Lehmann's bounds on three ¹A₁ levels of CH₂⁶⁺ (equilateral triangle, R = 1.5 bohr)

Two electrons move in the continuum around fixed nuclei: C, H(1) and H(2) form an equilateral triangle of side R, where R = 1.5. In atomic units Ĥ = h₁ + h₂ + 1/r₁₂, with h = −∇²/2 − 6/r_C − 1/r_H(1) − 1/r_H(2). Energies omit the nuclear repulsion, 1/1.5 + 2·6/1.5 ≈ 8.667. The point group is C2v, with C at (0, 0, 0.32), H(1) at (0, 0.75, −0.97) and H(2) at (0, −0.75, −0.97). In the sector ¹A₁ (totally symmetric), the levels are E₀ ≤ E₁ ≤ …, with each multiplet counted once. Enclose the lowest few together.

Energy bounds are rounded outwards (lower ones and ρ down, upper ones up), and certified gaps are rounded up. Heights above E₀ and their percentages come from the printed bounds.

The states of h below −2.5 are counted by the eigenvalues above 1 of its Birman–Schwinger kernel. Expanding that in 1518 Sturmians, with a bound on the rest, shows that eigenvalue number 15 is at most 0.932, so there are only 14: 7×a₁ + 3×b₂ + 3×b₁ + a₂. Gaussian orbitals |i⟩ approximate those, and 7×a₁ + 4×b₂ + 3×b₁ + a₂ more allow for correlation. Bounds on their residuals prove h ≥ Σ eᵢ|i⟩⟨i| − 2.5(1 − P), where P projects on all 29. These are the main ones used below, with their radius about the centre of charge, their mean inverse distance from each kind of centre (which shows where they sit) and their e:

orbital | √⟨r²⟩ | ⟨1/r_C⟩ | ⟨1/r_H(1)⟩ | e
1a₁ | 0.432 | 6.00 | 0.67 | −19.336
2a₁ | 0.880 | 1.41 | 0.98 | −6.343
3a₁ | 1.2 | 1.54 | 0.51 | −5.518
4a₁ | 1.5 | 0.91 | 1.04 | −3.859
5a₁ | 1.7 | 0.74 | 0.63 | −3.135
6a₁ | 1.8 | 0.72 | 0.55 | −3.035
7a₁ | 2.3 | 0.72 | 0.36 | −2.696

Without repulsion a configuration has its bare energy, the sum of its e. A state with an electron outside P is only known to lie above −19.336 − 2.5 = −21.836, a ceiling on every bound from these orbitals. Bazley's projection restores part of the repulsion: by Cauchy–Schwarz, 1/r₁₂ is at least the operator that is (Q r₁₂ Q)⁻¹ on a set Q of configurations and 0 elsewhere, so that replacement lowers every level.

Alone in Q, a configuration is lifted by 1/⟨r₁₂⟩, which is less than its true ⟨1/r₁₂⟩, while the others stay at their bare energies. The lowest few are:

sector | configuration | bare | ⟨r₁₂⟩ | bare + 1/⟨r₁₂⟩ | ⟨1/r₁₂⟩
¹A₁ | (1a₁)² | −19.336 − 19.336 = −38.672 | 0.3646 | −35.93 | 3.75
¹A₁ | 1a₁ 2a₁ | −19.336 − 6.343 = −25.679 | 0.9780 | −24.66 | 1.40
¹A₁ | 1a₁ 3a₁ | −19.336 − 5.518 = −24.854 | 0.9280 | −23.78 | 1.50
¹A₁ | 1a₁ 4a₁ | −19.336 − 3.859 = −23.195 | 1.576 | −22.56 | 0.909
¹A₁ | 1a₁ 5a₁ | −19.336 − 3.135 = −22.471 | 1.644 | −21.86 | 0.732
¹A₁ | 1a₁ 6a₁ | −19.336 − 3.035 = −22.371 | 1.736 | −21.79 | 0.711
¹A₁ | 1a₁ 7a₁ | −19.336 − 2.696 = −22.032 | 2.008 | −21.53 | 0.706

That projection supplies a ρ ≤ Eₙ. Take the lowest n Ritz functions ψ of K correlated Gaussians, with upper bounds λ and residuals r = (Ĥ − λ)ψ. If their matrix of (Ĥ − x)(Ĥ − ρ) has k negative eigenvalues, then at least k levels lie between x and ρ, so Eₙ₋ₖ > x. That is Lehmann's bound. Even with half its kinetic energy, h is certified to stay above −40. So with T the electrons' kinetic energy and any s > 0, Ĥ + c ≥ (T + s)/2 for c = 80 + s/2. Dividing the product by Ĥ + c gives a weighted bound, in which (ρ + c)μ takes the place of ‖r‖² when x is near λ, for a certified μ ≥ 2⟨r|(T + s)⁻¹|r⟩. For comparison, "one by one" estimates the gap from applying that to single functions from the top down, each taking as its ρ the better of the result for the level above and Bazley's bound on it.

¹A₁ has 14·15/2 (a₁⊗a₁) + 7·8/2 (b₂⊗b₂) + 6·7/2 (b₁⊗b₁) + 2·3/2 (a₂⊗a₂) = 157 configurations. With Q made from the lowest orbitals:

orbitals | size of Q | E₀ ≥ | E₁ ≥ | E₂ ≥ | E₃ ≥
1 | 1 | −35.930 | −25.679 | −24.854 | −23.195
2 | 3 | −35.896 | −24.854 | −24.639 | −23.195
3 | 4 | −35.894 | −24.854 | −24.637 | −23.195
4 | 5 | −35.891 | −24.854 | −24.635 | −23.195
6 | 12 | −35.833 | −24.584 | −23.731 | −22.484
9 | 21 | −35.829 | −24.579 | −23.727 | −22.484
14 | 41 | −35.813 | −24.568 | −23.683 | −22.483
21 | 87 | −35.715 | −24.514 | −23.600 | −22.403
29 | 157 | −35.321 | −24.445 | −23.514 | −22.341

Take n = 3, ρ = −22.341, s = 20 and c = 90. In brackets is each Ritz value's gap to its weighted lower bound, with both rounded outwards:

K | λ₀ | λ₁ | λ₂ | seconds
12 | −35.031 (6.486) | −24.149 (11.486) | −23.190 (10.892) | 0.7
24 | −35.058 (0.247) | −24.380 (2.486) | −23.441 (2.276) | 1.7
48 | −35.074 (0.019) | −24.409 (0.234) | −23.470 (0.405) | 4.5
96 | −35.0755 (0.0017) | −24.413 (0.026) | −23.474 (0.032) | 14
192 | −35.07567 (0.00024) | −24.4134 (0.0030) | −23.4742 (0.0050) | 47
384 | −35.075687 (0.000027) | −24.41347 (0.00046) | −23.47426 (0.00088) | 180

At K = 384, the certified gaps compare with the estimates from the matrix's diagonal alone:

level | ‖r‖²/(ρ − λ) | unweighted gap | μ(ρ + c)/(ρ − λ) | weighted gap | one by one
E₀ | 6.28/12.734687 ≈ 0.49 | 0.50 | 4.85×10⁻⁶·67.659/12.734687 ≈ 2.6×10⁻⁵ | 0.000027 | 3.0×10⁻⁵
E₁ | 6.38/2.07247 ≈ 3.1 | 5.0 | 1.38×10⁻⁵·67.659/2.07247 ≈ 0.00045 | 0.00046 | 0.00098
E₂ | 6.71/1.13326 ≈ 5.9 | 4.1 | 1.45×10⁻⁵·67.659/1.13326 ≈ 0.00087 | 0.00088 | 0.00087

level | leading configurations (uncertified) | best enclosure | height above E₀
E₀ | (1a₁)² 99% | [−35.075714, −35.075687] | —
E₁ | 1a₁ 2a₁ 95% | [−24.41393, −24.41347] | [10.661757, 10.662244] (±0.0023%)
E₂ | 1a₁ 3a₁ 95% | [−23.47514, −23.47426] | [11.600547, 11.601454] (±0.0039%)